Temple and Schur bounds for V₅ as a 5-site fragment of the face-centred cubic lattice

All 5 sites are V⁴⁺ (s = 1/2). H = Σ J Sᵢ·Sⱼ over 5 bonds (model values, cm⁻¹):
J = 44 on 2–4
J = 40 on 1–3, 3–4, 4–5
J = 30 on 1–4
Bound E(S), the lowest energy of total spin S, and find the ground state's spin.

Bounds are rounded outwards (lower ones down, upper ones up), and the squared elements w and the terms of Schur's sum are rounded up. Errors and differences come from the printed numbers.

With S(…) summing spins, H is H₀ = 40 S₁·S₃ + 40 S(1,2,3,5)·S₄ plus V = −10 S₁·S₄ + 4 S₂·S₄. If S(1,3), S(1,3,5) and S(1,2,3,5) have spins a, b and c, H₀ has Kambe's levels ε = 20 a(a+1) − 20 c(c+1) + 20 S(S+1) − 45. Piece by piece,
  −10 S₁·S₄ ≥ −10×(1/2)×(1/2) = −2.5
  4 S₂·S₄ ≥ −4×(1/2)×(1/2 + 1) = −3
So V ≥ −2.5 − 3 = −5.5.

By Weyl, a sector's nth level is at least its nth ε − 5.5; ρ is this bound for n = 2. Its first Kambe state has ⟨H⟩ = η ≥ E, where each bond of V adds J × projection factors × the dot product of the groups it joins. V's squared elements w to other states follow from 6j symbols, and only nonzero ones are listed. Temple gives E ≥ η − Σw/(ρ − η) if η < ρ. The Schur complement gives E ≥ L if L < ρ and Σ w/(ε − 5.5 − L) ≤ η − L.

S = 1/2, 5 multiplets: (a, b, c) = (0, 1/2, 1) at ε = −70, (0, 1/2, 0) at −30, (1, 1/2, 1) at −30, (1, 3/2, 1) at −30, …
  η = −70 + 0 + 4×(1/2)×(−1) = −72, and ρ = −35.5.
  To (0, 1/2, 0) at −30: w = 4²×3/16 = 3
  To (1, 1/2, 1) at −30: w = 10²×1/12 < 8.334
  To (1, 3/2, 1) at −30: w = 10²×1/24 < 4.167
  To (1, 1/2, 0) at 10: w = 10²×1/16 = 6.25
  Temple: E ≥ −72 − 21.751/36.5 ≥ −72.596.
  Schur: L = −72.501 works, as 3/37.001 + 8.334/37.001 + 4.167/37.001 + 6.25/77.001 ≤ 0.0811 + 0.2253 + 0.1127 + 0.0812 = 0.5003 ≤ 0.501.

S = 3/2, 4 multiplets: (a, b, c) = (1, 3/2, 2) at ε = −50, (0, 1/2, 1) at −10, (1, 1/2, 1) at 30, (1, 3/2, 1) at 30.
  η = −50 − 10×(1/4)×(−3/2) + 4×(1/4)×(−3/2) = −47.75, and ρ = −15.5.
  To (0, 1/2, 1) at −10: w = 10²×5/32 = 15.625
  To (1, 1/2, 1) at 30: w = 10²×5/96 < 5.209
  To (1, 3/2, 1) at 30: w = (−10 − 3×4)²×5/192 < 12.61
  Temple: E ≥ −47.75 − 33.444/32.25 ≥ −48.788.
  Schur: L = −48.469 works, as 15.625/32.969 + 5.209/72.969 + 12.61/72.969 ≤ 0.474 + 0.0714 + 0.1729 = 0.7183 ≤ 0.719.

Diagonalization certifies −72.4096 ≤ E(1/2) ≤ −72.4095. Errors from that upper end, relative to η − E ≈ −72 + 72.4095 = 0.4095, with Schur and Ritz keeping the lowest Kambe states exactly:
  Weyl: ≥ −75.5 (755%)
  Temple: ≥ −72.596 (46%)
  1 state: ≥ −72.501 (22%), ≤ −72 (100%)
  4 states: ≥ −72.4135 (0.98%), ≤ −72.355 (13%)
Second-order perturbation theory, −72 − 3/40 − 8.334/40 − 4.167/40 − 6.25/80 ≈ −72.466, is too low by 14% of η − E.

For other spins Weyl gives E(5/2) ≥ 44.5 from (1, 3/2, 2). So S = 1/2 is lowest, by between −48.469 + 72.4095 = 23.9405 and −47.75 + 72.4096 = 24.6596 cm⁻¹.